Tsirelson's bound for a Bell operator with 5 + 3 observables

Hermitian operators Aᵢ on one system and Bⱼ on another all square to 1. Let E₀ be the least mean of H over all such operators and all states. Does the bound for numbers ±1 still hold?
  (a) H = A₁(3B₁ + 3B₂) + A₂(2B₁ + B₂ − 3B₃) + A₃(2B₁ + 2B₂ + 2B₃) + A₄(B₁ + B₂ + 2B₃) + A₅(3B₁ − 3B₃)
  (b) H = A₁(3B₁ + 2B₂) + A₂(B₁ − B₂ − B₃) + A₃(B₁ − 2B₂ + B₃) + A₄(2B₁ + 2B₂ + B₃) + A₅(B₁ + 2B₃)
  (c) H = A₁(2B₁ + 2B₂) + A₂(2B₁ − 2B₂ + B₃) + A₃(B₁ + B₂ − 2B₃) + A₄(2B₁ − 2B₂ − B₃) + A₅(B₁ − B₃)
  (d) H = A₁(2B₁ + 2B₂) + A₂(B₁ + B₂ + 2B₃) + A₃(2B₁ + B₂ − B₃) + A₄(2B₁ − B₂ − 2B₃) + A₅(2B₁ − B₃)

Bounds are rounded outwards (lower ones down, upper ones up). Percentages come from the rounded numbers as printed.

(a) Write H = Σ AᵢCᵢ. With numbers ±1, the best A's give −Σ|Cᵢ|, and B₁ = 1 loses nothing. The signs of the B's give Σ|Cᵢ| = 16 for +++, 20 for ++−, 6 for +−+, 14 for +−−. So classically H ≥ −20.

For operators, with braces for anticommutators,
  C₁² = 18 + 9{B₁, B₂}
  C₂² = 14 + 2{B₁, B₂} − 6{B₁, B₃} − 3{B₂, B₃}
  C₃² = 12 + 4{B₁, B₂} + 4{B₁, B₃} + 4{B₂, B₃}
  C₄² = 6 + {B₁, B₂} + 2{B₁, B₃} + 2{B₂, B₃}
  C₅² = 18 − 9{B₁, B₃}
Weights are chosen roughly in proportion to 1/√⟨Cᵢ²⟩ at a numerical minimum of ⟨H⟩. The anticommutators cancel or fit into squares: W = 3C₁² + 3C₂² + 4C₃² + 6C₄² + 3C₅² = 234 + 55{B₁, B₂} − 17{B₁, B₃} + 19{B₂, B₃} = 351 − [(1/6)(17B₁ − 19B₂ + 6B₃)² + (1/30)(5B₁ − 7B₂)² + (1/5)B₂²] ≤ 351. As ⟨AᵢCᵢ⟩² ≤ ⟨Cᵢ²⟩, Cauchy–Schwarz gives ⟨H⟩² ≤ (1/3 + 1/3 + 1/4 + 1/6 + 1/3)·351 = 1989/4, and E₀ ≥ −3√221/2 ≥ −22.2992.

In a singlet, spin components along unit vectors a and b have the mean product −a·b, so an Aᵢ along Cᵢ gives minus its length. With Pauli matrices Z and X, take B₁ = Z, B₂ = (12/13)Z + (5/13)X, B₃ = −(5/13)Z + (12/13)X. Then
  C₁ = (75/13)Z + (15/13)X, of length 15√26/13
  C₂ = (53/13)Z − (31/13)X, of length √3770/13
  C₃ = (40/13)Z + (34/13)X, of length 2√689/13
  C₄ = (15/13)Z + (29/13)X, of length √1066/13
  C₅ = (54/13)Z − (36/13)X, of length 18√13/13
and ⟨H⟩ ≤ −22.1486, which breaks the classical bound.

Hence −22.2992 ≤ E₀ ≤ −22.1486, a gap of 7.0% of the trial state's violation of the classical bound (22.1486 − 20 = 2.1486).

(b) The signs of the B's give Σ|Cᵢ| = 14 for +++, 12 for ++−, 10 for +−+, 8 for +−−. So classically H ≥ −14.

For operators,
  C₁² = 13 + 6{B₁, B₂}
  C₂² = 3 − {B₁, B₂} − {B₁, B₃} + {B₂, B₃}
  C₃² = 6 − 2{B₁, B₂} + {B₁, B₃} − 2{B₂, B₃}
  C₄² = 9 + 4{B₁, B₂} + 2{B₁, B₃} + 2{B₂, B₃}
  C₅² = 5 + 2{B₁, B₃}
Then W = C₁² + 4C₂² + 3C₃² + C₄² + 2C₅² = 62 + 5{B₁, B₃} = 72 − [5(B₁ − B₃)²] ≤ 72. So ⟨H⟩² ≤ (1 + 1/4 + 1/3 + 1 + 1/2)·72 = 222, and E₀ ≥ −√222 ≥ −14.8997.

Take B₁ = Z, B₂ = (3/5)Z + (4/5)X, B₃ = Z. Then
  C₁ = (21/5)Z + (8/5)X, of length √505/5
  C₂ = −(3/5)Z − (4/5)X, of length 1
  C₃ = (4/5)Z − (8/5)X, of length 4√5/5
  C₄ = (21/5)Z + (8/5)X, of length √505/5
  C₅ = 3Z, of length 3
and ⟨H⟩ ≤ −14.7777, which breaks the classical bound.

Hence −14.8997 ≤ E₀ ≤ −14.7777, a gap of 16% of the trial state's violation of the classical bound (14.7777 − 14 = 0.7777).

(c) The signs of the B's give Σ|Cᵢ| = 6 for +++, 12 for ++−, 10 for +−+, 12 for +−−. So classically H ≥ −12.

For operators,
  C₁² = 8 + 4{B₁, B₂}
  C₂² = 9 − 4{B₁, B₂} + 2{B₁, B₃} − 2{B₂, B₃}
  C₃² = 6 + {B₁, B₂} − 2{B₁, B₃} − 2{B₂, B₃}
  C₄² = 9 − 4{B₁, B₂} − 2{B₁, B₃} + 2{B₂, B₃}
  C₅² = 2 − {B₁, B₃}
Then W = 4C₁² + 3C₂² + 3C₃² + 3C₄² + 5C₅² = 114 − 5{B₁, B₂} − 11{B₁, B₃} − 6{B₂, B₃} = 140 − [(1/3)(5B₁ + 3B₂ + 6B₃)² + (1/6)(2B₁ + 3B₃)² + (1/2)B₃²] ≤ 140. So ⟨H⟩² ≤ (1/4 + 1/3 + 1/3 + 1/3 + 1/5)·140 = 203, and E₀ ≥ −√203 ≥ −14.2479.

Take B₁ = Z, B₂ = X, B₃ = −(4/5)Z − (3/5)X. Then
  C₁ = 2Z + 2X, of length 2√2
  C₂ = (6/5)Z − (13/5)X, of length √205/5
  C₃ = (13/5)Z + (11/5)X, of length √290/5
  C₄ = (14/5)Z − (7/5)X, of length 7√5/5
  C₅ = (9/5)Z + (3/5)X, of length 3√10/5
and ⟨H⟩ ≤ −14.1257, which breaks the classical bound.

Hence −14.2479 ≤ E₀ ≤ −14.1257, a gap of 5.7% of the trial state's violation of the classical bound (14.1257 − 12 = 2.1257).

(d) The signs of the B's give Σ|Cᵢ| = 12 for +++, 14 for ++−, 4 for +−+, 12 for +−−. So classically H ≥ −14.

For operators,
  C₁² = 8 + 4{B₁, B₂}
  C₂² = 6 + {B₁, B₂} + 2{B₁, B₃} + 2{B₂, B₃}
  C₃² = 6 + 2{B₁, B₂} − 2{B₁, B₃} − {B₂, B₃}
  C₄² = 9 − 2{B₁, B₂} − 4{B₁, B₃} + 2{B₂, B₃}
  C₅² = 5 − 2{B₁, B₃}
Then W = 4C₁² + 6C₂² + 4C₃² + 4C₄² + 5C₅² = 153 + 22{B₁, B₂} − 22{B₁, B₃} + 16{B₂, B₃} = 216 − [(1/4)(−11B₁ + 8B₂ − 8B₃)² + (3/4)B₁²] ≤ 216. So ⟨H⟩² ≤ (1/4 + 1/6 + 1/4 + 1/4 + 1/5)·216 = 1206/5, and E₀ ≥ −15.5307.

Take B₁ = Z, B₂ = (3/5)Z + (4/5)X, B₃ = −(3/5)Z + (4/5)X. Then
  C₁ = (16/5)Z + (8/5)X, of length 8√5/5
  C₂ = (2/5)Z + (12/5)X, of length 2√37/5
  C₃ = (16/5)Z, of length 16/5
  C₄ = (13/5)Z − (12/5)X, of length √313/5
  C₅ = (13/5)Z − (4/5)X, of length √185/5
and ⟨H⟩ ≤ −15.4694, which breaks the classical bound.

Hence −15.5307 ≤ E₀ ≤ −15.4694, a gap of 4.2% of the trial state's violation of the classical bound (15.4694 − 14 = 1.4694).